Bazley against Temple for masses 1.2, 1 and 200 and charges −1, −1 and 4

In the 3D continuum (ħ = 1), three particles with masses 1.2, 1 and 200 and charges −1, −1 and 4 have
H = 5p₁²/12 + p₂²/2 + p₃²/400 + 1/r₁₂ − 4/r₁₃ − 4/r₂₃.
E is the bottom of the spectrum at zero total momentum.

Final and intermediate bounds are rounded outwards (lower ones down, upper ones up), with the masses around a fixed centre rounded up. Gaps come from the printed bounds.

1. Bazley's projection. Since p₃² = (p₁ + p₂)² = p₁²/5 − p₂²/4 + (5/4)(0.8p₁ + p₂)², the kinetic energy is at least that of masses 1.20 and 1.01 around a fixed centre. Without 1/r₁₂ the ground state is exp(−4.8r₁₃ − 4.04r₂₃), at −9.6 − 8.08 = −17.68, and the next level is 6.06 higher. That alone gives E ≥ −17.68. The bare ground state has ⟨r₁₂⟩ = 3/9.6 + 3/8.08 − (3·4.8² + 7·4.8·4.04 + 3·4.04²)/(2·8.84³) ≤ 0.5001, so by Cauchy–Schwarz 1/r₁₂ is at least 1/0.5001 times its projector. That lifts this one state and leaves the next level where it is.
E ≥ −17.68 + min(1/0.5001, 6.06) ≥ −15.681. It also shows that H's second level is at least −11.62.

2. Unscreened exponents. For ψ = exp(−4.77r₁₃ − 3.98r₂₃),
Hψ/ψ = −17.49705825 − 0.00115/r₁₃ − 0.0001/r₂₃ + 1/r₁₂ − 0.094923·cos θ, with θ the angle at 3.
1/r₁₃ has mean and standard deviation 4.77, and 1/r₂₃ has 3.98; cos θ has mean 0 and variance 1/3. These are independent. Particle 2's cloud has the potential 1/r − (3.98 + 1/r)e^(−7.96r), and ⟨1/r₁₂²⟩ = ∫k dk/((1 + k²/91.0116)(1 + k²/63.3616))².
⟨1/r₁₂⟩ = 4.77·3.98·(4.77² + 3·4.77·3.98 + 3.98²)/8.75³ ≈ 2.707664
⟨1/r₁₂²⟩ = 2·18.9846²·38.5933/6.9125² − 8·18.9846⁴·ln(4.77/3.98)/6.9125³ ≈ 12.53274, so Var(1/r₁₂) ≈ 5.2013
⟨1/(r₁₂r₁₃)⟩ = 4.77²·3.98·12.73/8.75² ≈ 15.05678, so their covariance is about 2.1412
⟨1/(r₁₂r₂₃)⟩ = 3.98²·4.77·13.52/8.75² ≈ 13.34274, so their covariance is about 2.5662
⟨cos θ/r₁₂⟩ = 18.9846²/8.75³ ≈ 0.53800
H's mean is −17.49705825 − 0.00115·4.77 − 0.0001·3.98 + 2.707664, between −14.796 and −14.795, so E ≤ −14.795. Its variance, about (0.00115·4.77)² + (0.0001·3.98)² + 0.094923²/3 + 5.2013 − 0.0023·2.1412 − 0.0002·2.5662 − 0.189846·0.53800, is at most 5.097.
Temple's inequality, mean − variance/(second level − mean), gives E ≥ −14.796 − 5.097/(14.795 − 11.62) ≥ −16.402.

3. Screened exponents. For ψ = exp(−4.5r₁₃ − 3.6r₂₃),
Hψ/ψ = −15.000525 − 0.2275/r₁₃ − 0.382/r₂₃ + 1/r₁₂ − 0.081·cos θ.
1/r₁₃ has mean and standard deviation 4.5, and 1/r₂₃ has 3.6.
⟨1/r₁₂⟩ = 4.5·3.6·(4.5² + 3·4.5·3.6 + 3.6²)/8.1³ ≈ 2.49383
⟨1/r₁₂²⟩ = 2·16.2²·33.21/7.29² − 8·16.2⁴·ln(4.5/3.6)/7.29³ ≈ 10.6403, so Var(1/r₁₂) ≈ 4.4211
⟨1/(r₁₂r₁₃)⟩ = 4.5²·3.6·11.7/8.1² = 13, so their covariance is about 1.7778
⟨1/(r₁₂r₂₃)⟩ = 3.6²·4.5·12.6/8.1² = 11.2, so their covariance is about 2.2222
⟨cos θ/r₁₂⟩ = 16.2²/8.1³ ≈ 0.49383
H's mean is −15.000525 − 0.2275·4.5 − 0.382·3.6 + 2.49383, between −14.906 and −14.905, so E ≤ −14.905. Its variance, about (0.2275·4.5)² + (0.382·3.6)² + 0.081²/3 + 4.4211 − 0.455·1.7778 − 0.764·2.2222 − 0.162·0.49383, is at most 4.776.
Temple's inequality gives E ≥ −14.906 − 4.776/(14.905 − 11.62) ≥ −16.360.

4. Retuned exponents, aimed at Temple's bound. For ψ = exp(−4.65r₁₃ − 3.8r₂₃),
Hψ/ψ = −16.31953125 − 0.10175/r₁₃ − 0.181/r₂₃ + 1/r₁₂ − 0.08835·cos θ.
1/r₁₃ has mean and standard deviation 4.65, and 1/r₂₃ has 3.8.
⟨1/r₁₂⟩ = 4.65·3.8·(4.65² + 3·4.65·3.8 + 3.8²)/8.45³ ≈ 2.608615
⟨1/r₁₂²⟩ = 2·17.67²·36.0625/7.1825² − 8·17.67⁴·ln(4.65/3.8)/7.1825³ ≈ 11.63717, so Var(1/r₁₂) ≈ 4.8323
⟨1/(r₁₂r₁₃)⟩ = 4.65²·3.8·12.25/8.45² ≈ 14.09653, so their covariance is about 1.9665
⟨1/(r₁₂r₂₃)⟩ = 3.8²·4.65·13.1/8.45² ≈ 12.31907, so their covariance is about 2.4063
⟨cos θ/r₁₂⟩ = 17.67²/8.45³ ≈ 0.51749
H's mean is −16.31953125 − 0.10175·4.65 − 0.181·3.8 + 2.608615, between −14.872 and −14.871, so E ≤ −14.871. Its variance, about (0.10175·4.65)² + (0.181·3.8)² + 0.08835²/3 + 4.8323 − 0.2035·1.9665 − 0.362·2.4063 − 0.1767·0.51749, is at most 4.170.
Temple's inequality gives E ≥ −14.872 − 4.170/(14.871 − 11.62) ≥ −16.155.

Result: −15.681 ≤ E ≤ −14.905. Relative to the trial state's total binding, 14.905, the gaps are 18.6% (no repulsion), 5.2% (Bazley), 10.0% (Temple, unscreened exponents), 9.8% (Temple, screened exponents) and 8.4% (Temple, retuned exponents). A large basis gives −14.964 (uncertified), 0.717 above the lower bound and 0.059 below the upper. By Eckart's inequality, the ground state's weight in exp(−4.5r₁₃ − 3.6r₂₃) is at least (14.905 − 11.62)/(15.681 − 11.62) ≥ 0.80.

Second case. Three particles with masses 1.2, 1 and 200 and charges −3/4, −1 and 4 have
H = 5p₁²/12 + p₂²/2 + p₃²/400 + 3/(4r₁₂) − 3/r₁₃ − 4/r₂₃.

1. Bazley's projection. Dropping p₃²/400 leaves the masses 1.2 and 1 around a fixed centre. Without 3/(4r₁₂) the ground state is exp(−3.6r₁₃ − 4r₂₃), at −5.4 − 8 = −13.4, and the next level is 4.05 higher. That alone gives E ≥ −13.4. The bare ground state has ⟨r₁₂⟩ = 3/7.2 + 3/8 − (3·3.6² + 7·3.6·4 + 3·4²)/(2·7.6³) ≤ 0.5779, so by Cauchy–Schwarz 3/(4r₁₂) is at least (3/4)/0.5779 times its projector.
E ≥ −13.4 + min((3/4)/0.5779, 4.05) ≥ −12.103. It also shows that H's second level is at least −9.35.

2. Unscreened exponents. For ψ = exp(−3.58r₁₃ − 3.98r₂₃),
Hψ/ψ = −19998013/1500000 + 37/(30000r₁₃) − 0.0001/r₂₃ + 3/(4r₁₂) − 0.071242·cos θ, with θ the angle at 3.
1/r₁₃ has mean and standard deviation 3.58, and 1/r₂₃ has 3.98; cos θ has mean 0 and variance 1/3. These are independent. Particle 2's cloud has the potential 1/r − (3.98 + 1/r)e^(−7.96r), and ⟨1/r₁₂²⟩ = ∫k dk/((1 + k²/51.2656)(1 + k²/63.3616))².
⟨1/r₁₂⟩ = 3.58·3.98·(3.58² + 3·3.58·3.98 + 3.98²)/7.56³ ≈ 2.35457
⟨1/r₁₂²⟩ = 2·14.2484²·28.6568/3.024² − 8·14.2484⁴·ln(3.98/3.58)/3.024³ ≈ 9.46704, so Var(1/r₁₂) ≈ 3.9230
⟨1/(r₁₂r₁₃)⟩ = 3.58²·3.98·11.54/7.56² ≈ 10.2994, so their covariance is about 1.8700
⟨1/(r₁₂r₂₃)⟩ = 3.98²·3.58·11.14/7.56² ≈ 11.0533, so their covariance is about 1.6821
⟨cos θ/r₁₂⟩ = 14.2484²/7.56³ ≈ 0.46986
H's mean is −19998013/1500000 + (37/30000)·3.58 − 0.0001·3.98 + (3/4)·2.35457, between −11.563 and −11.562, so E ≤ −11.562. Its variance, about ((37/30000)·3.58)² + (0.0001·3.98)² + 0.071242²/3 + (9/16)·3.9230 + 0.00185·1.8700 − 0.00015·1.6821 − 0.106863·0.46986, is at most 2.162.
Temple's inequality, mean − variance/(second level − mean), gives E ≥ −11.563 − 2.162/(11.562 − 9.35) ≥ −12.541.

3. Screened exponents. For ψ = exp(−3.2r₁₃ − 3.8r₂₃),
Hψ/ψ = −346451/30000 − 119/(375r₁₃) − 0.181/r₂₃ + 3/(4r₁₂) − 0.0608·cos θ.
1/r₁₃ has mean and standard deviation 3.2, and 1/r₂₃ has 3.8.
⟨1/r₁₂⟩ = 3.2·3.8·(3.2² + 3·3.2·3.8 + 3.8²)/7³ ≈ 2.16824
⟨1/r₁₂²⟩ = 2·12.16²·24.68/4.2² − 8·12.16⁴·ln(3.8/3.2)/4.2³ ≈ 8.03527, so Var(1/r₁₂) ≈ 3.3340
⟨1/(r₁₂r₁₃)⟩ = 3.2²·3.8·10.8/7² ≈ 8.57652, so their covariance is about 1.6382
⟨1/(r₁₂r₂₃)⟩ = 3.8²·3.2·10.2/7² ≈ 9.61881, so their covariance is about 1.3795
⟨cos θ/r₁₂⟩ = 12.16²/7³ ≈ 0.43110
H's mean is −346451/30000 − (119/375)·3.2 − 0.181·3.8 + (3/4)·2.16824, between −11.626 and −11.625, so E ≤ −11.625. Its variance, about ((119/375)·3.2)² + (0.181·3.8)² + 0.0608²/3 + (9/16)·3.3340 − 0.476·1.6382 − 0.2715·1.3795 − 0.0912·0.43110, is at most 2.188.
Temple's inequality gives E ≥ −11.626 − 2.188/(11.625 − 9.35) ≥ −12.588.

4. Retuned exponents, aimed at Temple's bound. For ψ = exp(−3.4r₁₃ − 3.9r₂₃),
Hψ/ψ = −1498631/120000 − 449/(3000r₁₃) − 0.0805/r₂₃ + 3/(4r₁₂) − 0.0663·cos θ.
1/r₁₃ has mean and standard deviation 3.4, and 1/r₂₃ has 3.9.
⟨1/r₁₂⟩ = 3.4·3.9·(3.4² + 3·3.4·3.9 + 3.9²)/7.3³ ≈ 2.268418
⟨1/r₁₂²⟩ = 2·13.26²·26.77/3.65² − 8·13.26⁴·ln(3.9/3.4)/3.65³ ≈ 8.790268, so Var(1/r₁₂) ≈ 3.6445
⟨1/(r₁₂r₁₃)⟩ = 3.4²·3.9·11.2/7.3² ≈ 9.475339, so their covariance is about 1.7627
⟨1/(r₁₂r₂₃)⟩ = 3.9²·3.4·10.7/7.3² ≈ 10.38356, so their covariance is about 1.5367
⟨cos θ/r₁₂⟩ = 13.26²/7.3³ ≈ 0.45198
H's mean is −1498631/120000 − (449/3000)·3.4 − 0.0805·3.9 + (3/4)·2.268418, between −11.611 and −11.610, so E ≤ −11.610. Its variance, about ((449/3000)·3.4)² + (0.0805·3.9)² + 0.0663²/3 + (9/16)·3.6445 − 0.2245·1.7627 − 0.12075·1.5367 − 0.09945·0.45198, is at most 1.783.
Temple's inequality gives E ≥ −11.611 − 1.783/(11.610 − 9.35) ≥ −12.400.

Result: −12.103 ≤ E ≤ −11.625. Relative to the trial state's total binding, 11.625, the gaps are 15.3% (no repulsion), 4.1% (Bazley), 7.9% (Temple, unscreened exponents), 8.3% (Temple, screened exponents) and 6.7% (Temple, retuned exponents). A large basis gives −11.660 (uncertified). By Eckart's inequality, the ground state's weight in exp(−3.2r₁₃ − 3.8r₂₃) is at least (11.625 − 9.35)/(12.103 − 9.35) ≥ 0.82.